Slowest relaxation of a stirred mixture of 4 species

N particles react by
2A ⇌ 2B, k = 9 forward, 1 back
A + C ⇌ A + D, k = 2 forward, 1 back
A + D ⇌ B + C, k = 3 forward, 2 back
B + C ⇌ B + D, k = 2 forward, 1 back
2C ⇌ C + D, k = 2 forward, 1 back
at rates k·nn′/N, or k·n(n − 1)/N for like reactants. Bound the master equation's least nonzero decay rate Δ, over all compositions, as N → ∞.

All bounds are rounded outwards (lower ones down, upper ones up). The percentage width comes from the printed bounds.

Write dp/dt = −Hp/N. Detailed balance holds at A:B:C:D = 1:3:1:2, so H is similar to a sum of positive terms hᵢⱼ, one for each pair of particles. It conserves n(C) + n(D). Two particles: H = [[18,−2], [−18,2]] on AA,BB; H = [[2,−1,0,0], [−2,4,−2,0], [0,−3,4,−1], [0,0,−2,1]] on AC,AD,BC,BD; H = [[4,−1], [−4,1]] on CC,CD; and H = 0 on any other pair. So a pair term has norm 20.

Upper bounds. The fractions obey a′ = −18a² − 3ad + 2b² + 2bc, b′ = 18a² + 3ad − 2b² − 2bc, c′ = −2ac + 4ad − 4bc + bd − 2c² + cd, d′ = 2ac − 4ad + 4bc − bd + 2c² − cd. Near an equilibrium, linear observables are eigenfunctions up to an error of order 1/√N, so each nonzero eigenvalue x of the linearized dynamics is at least Δ. Among the species present, its matrix is minus the Jacobian. For absent species it is instead minus the rate matrix of one such particle in that background, which counts as lost when a reaction leaves two of them. A search for equilibria with low x gave these examples. By composition A:B:C:D,
0:0:0:1 has [[4,0,0,0], [0,1,0,0], [0,0,1,0], [0,0,0,0]], x(x − 1)²(x − 4) = 0, so Δ ≤ 1.
1:3:0:0 has [[36,−12,0,0], [−36,12,0,0], [0,0,14,−7], [0,0,−14,7]]/4, x²(4x − 21)(x − 12) = 0, so Δ ≤ 21/4.
0:0:1:2 has [[6,−2,0,0], [−6,2,0,0], [0,0,2,−1], [0,0,−2,1]]/3, x²(x − 1)(3x − 8) = 0, so Δ ≤ 1.
1:3:6:12 has [[72,−24,−6,3], [−72,24,6,−3], [−36,12,26,−13], [36,−12,−26,13]]/22, x²(242x² − 1485x + 1656) = 0, so Δ ≤ 1.465.
1:3:1:2 has [[42,−14,−6,3], [−42,14,6,−3], [−6,2,16,−8], [6,−2,−16,8]]/7, x²(49x² − 560x + 1272) = 0, so Δ ≤ (40 − 2√82)/7 ≤ 3.128.
1:3:2:4 has [[48,−16,−6,3], [−48,16,6,−3], [−12,4,18,−9], [12,−4,−18,9]]/10, x²(50x² − 455x + 792) = 0, so Δ ≤ (91 − √1945)/20 ≤ 2.345.

Lower bounds. H² sums products of pair terms that coincide (≥ 0), share one particle (T) or are disjoint (R ≥ 0). If T + tR ≥ κH for n particles and some fixed t, averaging over the n-subsets of N particles gives T + tR(n − 3)/(N − 3) ≥ κH(N − 2)/(n − 2). For large N the left side is at most H², so Δ ≥ κ/(n − 2). For n = 3, κ is the least generalized eigenvalue away from the zero mode. On the classes of connected states on which H acts:
AAA,ABB: H = [[54,−2], [−54,2]], T = [[1944,−72], [−1944,72]], κ = 36
AAB,BBB: H = [[18,−6], [−18,6]], T = [[72,−24], [−72,24]], κ = 4
AAC,AAD,ABC,ABD,BBC,BBD: H = [[22,−2,0,0,−2,0], [−4,26,−2,0,0,−2], [0,−6,6,−2,0,0], [0,0,−4,5,−4,0], [−18,0,0,−3,10,−2], [0,−18,0,0,−4,4]], T = [[156,−84,2,6,−24,8], [−168,324,−48,2,16,−20], [12,−144,26,−11,4,12], [72,12,−22,18,−28,4], [−216,72,6,−21,68,−18], [144,−180,36,6,−36,14]], 187κ⁵ − 4625κ⁴ + 29076κ³ − 8687κ² − 261712κ + 388020 = 0, κ = −2.899
ACC,ACD,ADD,BCC,BCD,BDD: H = [[8,−2,0,0,0,0], [−8,7,−2,−4,0,0], [0,−2,8,0,−2,0], [0,−3,0,12,−2,0], [0,0,−6,−8,6,−2], [0,0,0,0,−2,2]], T = [[48,−19,4,4,0,0], [−76,46,−18,−44,8,0], [16,−18,32,24,−12,0], [12,−33,18,104,−26,4], [0,24,−36,−104,36,−6], [0,0,0,16,−6,2]], 14κ⁵ − 302κ⁴ + 2153κ³ − 5853κ² + 5224κ − 292 = 0, κ = 0.05982
CCC,CCD,CDD: H = [[12,−2,0], [−12,6,−2], [0,−4,2]], T = [[108,−26,4], [−156,38,−6], [48,−12,2]], κ² − 10κ + 1 = 0, κ = 5 − 2√6
That proves nothing.
For n = 4, t = 1, κ is the least generalized eigenvalue away from the zero mode. On the classes of connected states on which H acts:
AAAA,AABB,BBBB: H = [[108,−2,0], [−108,20,−12], [0,−18,12]], T + R = [[9720,−216,24], [−11664,432,−144], [1944,−216,120]], κ² − 100κ + 864 = 0, κ = 50 − 2√409
AAAB,ABBB: H = [[54,−6], [−54,6]], T + R = [[2160,−240], [−2160,240]], κ = 40
the 8 states connected to AAAC: κ = −1.112
the 9 states connected to AACC: κ = −1.400
the 8 states connected to ACCC: κ = 0.3421
CCCC,CCCD,CCDD,CDDD: H = [[24,−3,0,0], [−24,15,−4,0], [0,−12,8,−3], [0,0,−4,3]], T + R = [[528,−102,12,0], [−816,270,−72,12], [288,−216,84,−18], [0,48,−24,6]], (κ − 10)(κ² − 25κ + 6) = 0, κ = (25 − √601)/2
That proves nothing.

Lower bounds on Δ as n grows. Knabe's version uses only the n-particle gap ε and the pair term's norm, and the other columns are κ/(n − 2):
n | largest matrix | gap ε of H ≥ | Knabe (ε − 20)/(n − 2) | t = 0 | t = 1 | t = 100 | seconds
3 | 6 | 2.139 | none | fails (≈ −2.9) | fails (≈ −2.9) | fails (≈ −2.9) | 0.03
4 | 9 | 2.89 | none | fails (≈ −1.2) | fails (≈ −0.70) | 0.196 | 0.04
5 | 12 | 3.539 | none | fails (≈ −0.52) | fails (≈ −0.047) | 0.288 | 0.04
7 | 20 | 4.757 | none | fails (≈ −0.0061) | 0.181 | 0.455 | 0.07
10 | 36 | 6.66 | none | 0.101 | 0.241 | 0.655 | 0.1
15 | 72 | 9.404 | none | 0.101 | 0.338 | 0.854 | 0.3
25 | 182 | 17 | none | 0.101 | 0.522 | 0.976 | 2

So 0.976 ≤ Δ ≤ 1, a width of 2.4% of the upper bound. A worst state (uncertified) at n = 25, t = 100 has mean composition ≈0:≈0:19:81%, against 0:0:33:67% for the nearest tied best equilibrium above.